Temple and Schur bounds for Ni₃Cu₂ as an open chain of 5

Sites 1, 3, 5 are Ni²⁺ (s = 1); sites 2, 4 are Cu²⁺ (s = 1/2). H = Σ J Sᵢ·Sⱼ over 4 bonds (model values, cm⁻¹):
J = 25 on 4–5
J = 20 on 1–2, 2–3, 3–4
Bound E(S), the lowest energy of total spin S, and find the ground state's spin.

Bounds are rounded outwards (lower ones down, upper ones up), and the squared elements w and the terms of Schur's sum are rounded up. Errors and differences come from the printed numbers.

With S(…) summing spins, H is H₀ = 20 S(1,3)·S₂ + 25 S₄·S₅ plus V = 20 S₃·S₄. If S(1,3), S(1,2,3) and S(4,5) have spins a, b and c, H₀ has Kambe's levels ε = −10 a(a+1) + 10 b(b+1) + 12.5 c(c+1) − 41.875. Also 20 S₃·S₄ ≥ −20×(1/2)×(1 + 1) = −20.

By Weyl, a sector's nth level is at least its nth ε − 20; ρ is this bound for n = 2. Its first Kambe state has ⟨H⟩ = η ≥ E, where each bond of V adds J × projection factors × the dot product of the groups it joins. V's squared elements w to other states follow from 6j symbols, and only nonzero ones are listed. Temple gives E ≥ η − Σw/(ρ − η) if η < ρ. The Schur complement gives E ≥ L if L < ρ and Σ w/(ε − 20 − L) ≤ η − L.

S = 2, 8 multiplets: (a, b, c) = (2, 3/2, 1/2) at ε = −55, (2, 3/2, 3/2) at −17.5, (1, 3/2, 1/2) at −15, (1, 1/2, 3/2) at −7.5, …
  η = −55 + 20×(3/5)×(−1/3)×(3/4) = −58, and ρ = −37.5.
  To (2, 3/2, 3/2) at −17.5: w = 20²×9/25 = 144
  To (1, 3/2, 1/2) at −15: w = 20²×1/720 < 0.5556
  To (1, 1/2, 3/2) at −7.5: w = 20²×5/36 < 55.56
  To (2, 5/2, 1/2) at −5: w = 20²×1/150 < 2.667
  To (1, 3/2, 3/2) at 22.5: w = 20²×1/45 < 8.889
  To (2, 5/2, 3/2) at 32.5: w = 20²×7/300 < 9.334
  Temple: E ≥ −58 − 221.0056/20.5 ≥ −68.79.
  Schur: L = −65.05 works, as 144/27.55 + 0.5556/30.05 + 55.56/37.55 + 2.667/40.05 + 8.889/67.55 + 9.334/77.55 ≤ 5.227 + 0.019 + 1.48 + 0.067 + 0.132 + 0.121 = 7.046 ≤ 7.05.

S = 1, 9 multiplets: (a, b, c) = (2, 3/2, 1/2) at ε = −55, (1, 1/2, 1/2) at −45, (0, 1/2, 1/2) at −25, (2, 3/2, 3/2) at −17.5, …
  η = −55 + 20×(3/5)×(−1/3)×(−5/4) = −50, and ρ = −65.
  To (1, 1/2, 1/2) at −45: w = 20²×5/162 < 12.35
  To (2, 3/2, 3/2) at −17.5: w = 20²×1/5 = 80
  To (1, 3/2, 1/2) at −15: w = 20²×5/1296 < 1.544
  To (1, 1/2, 3/2) at −7.5: w = 20²×5/324 < 6.173
  To (1, 3/2, 3/2) at 22.5: w = 20²×1/81 < 4.939
  To (2, 5/2, 3/2) at 32.5: w = 20²×1/20 = 20
  Temple fails, as η ≥ ρ.
  Schur: L = −65.98 works, as 12.35/0.98 + 80/28.48 + 1.544/30.98 + 6.173/38.48 + 4.939/68.48 + 20/78.48 ≤ 12.603 + 2.809 + 0.05 + 0.161 + 0.073 + 0.255 = 15.951 ≤ 15.98.

S = 0, 4 multiplets: (a, b, c) = (1, 1/2, 1/2) at ε = −45, (0, 1/2, 1/2) at −25, (2, 3/2, 3/2) at −17.5, (1, 3/2, 3/2) at 22.5.
  η = −45 + 20×(2/3)×(−1/3)×(−3/4) = −125/3, between −41.6667 and −41.6666, and ρ = −45.
  To (0, 1/2, 1/2) at −25: w = 20²×1/18 < 22.223
  To (2, 3/2, 3/2) at −17.5: w = 20²×5/18 < 111.12
  To (1, 3/2, 3/2) at 22.5: w = 20²×1/18 < 22.223
  Temple fails, as η ≥ ρ.
  Schur: L = −52.47 works, as 22.223/7.47 + 111.12/14.97 + 22.223/54.97 ≤ 2.975 + 7.4229 + 0.4043 = 10.8022 ≤ 10.8033.

Diagonalization certifies −63.1661 ≤ E(2) ≤ −63.1660. Errors from that upper end, relative to η − E ≈ −58 + 63.166 = 5.166, with Schur and Ritz keeping the lowest Kambe states exactly:
  Weyl: ≥ −75 (229%)
  Temple: ≥ −68.79 (109%)
  1 state: ≥ −65.05 (36%), ≤ −58 (100%)
  2 states: ≥ −64.19 (20%), ≤ −61.51 (32%)
  3 states: ≥ −64.12 (18%), ≤ −61.56 (31%)
  5 states: ≥ −63.192 (0.50%), ≤ −63.01 (3.0%)
  7 states: ≥ −63.1752 (0.18%), ≤ −63.107 (1.1%)
With the true second level, about −24.65, in place of ρ, Temple's formula would give −58 − 221.0056/33.35 ≈ −64.63, an error of 28%.

For other spins Weyl gives E(3) ≥ −37.5 from (2, 3/2, 3/2), E(4) ≥ 12.5 from (2, 5/2, 3/2). That leaves S = 1 and 2 open. With every sector diagonalized, E(2) ≤ −63.166 and any other spin has E ≥ −57.436, so 2 is lowest, by at least 5.73 cm⁻¹.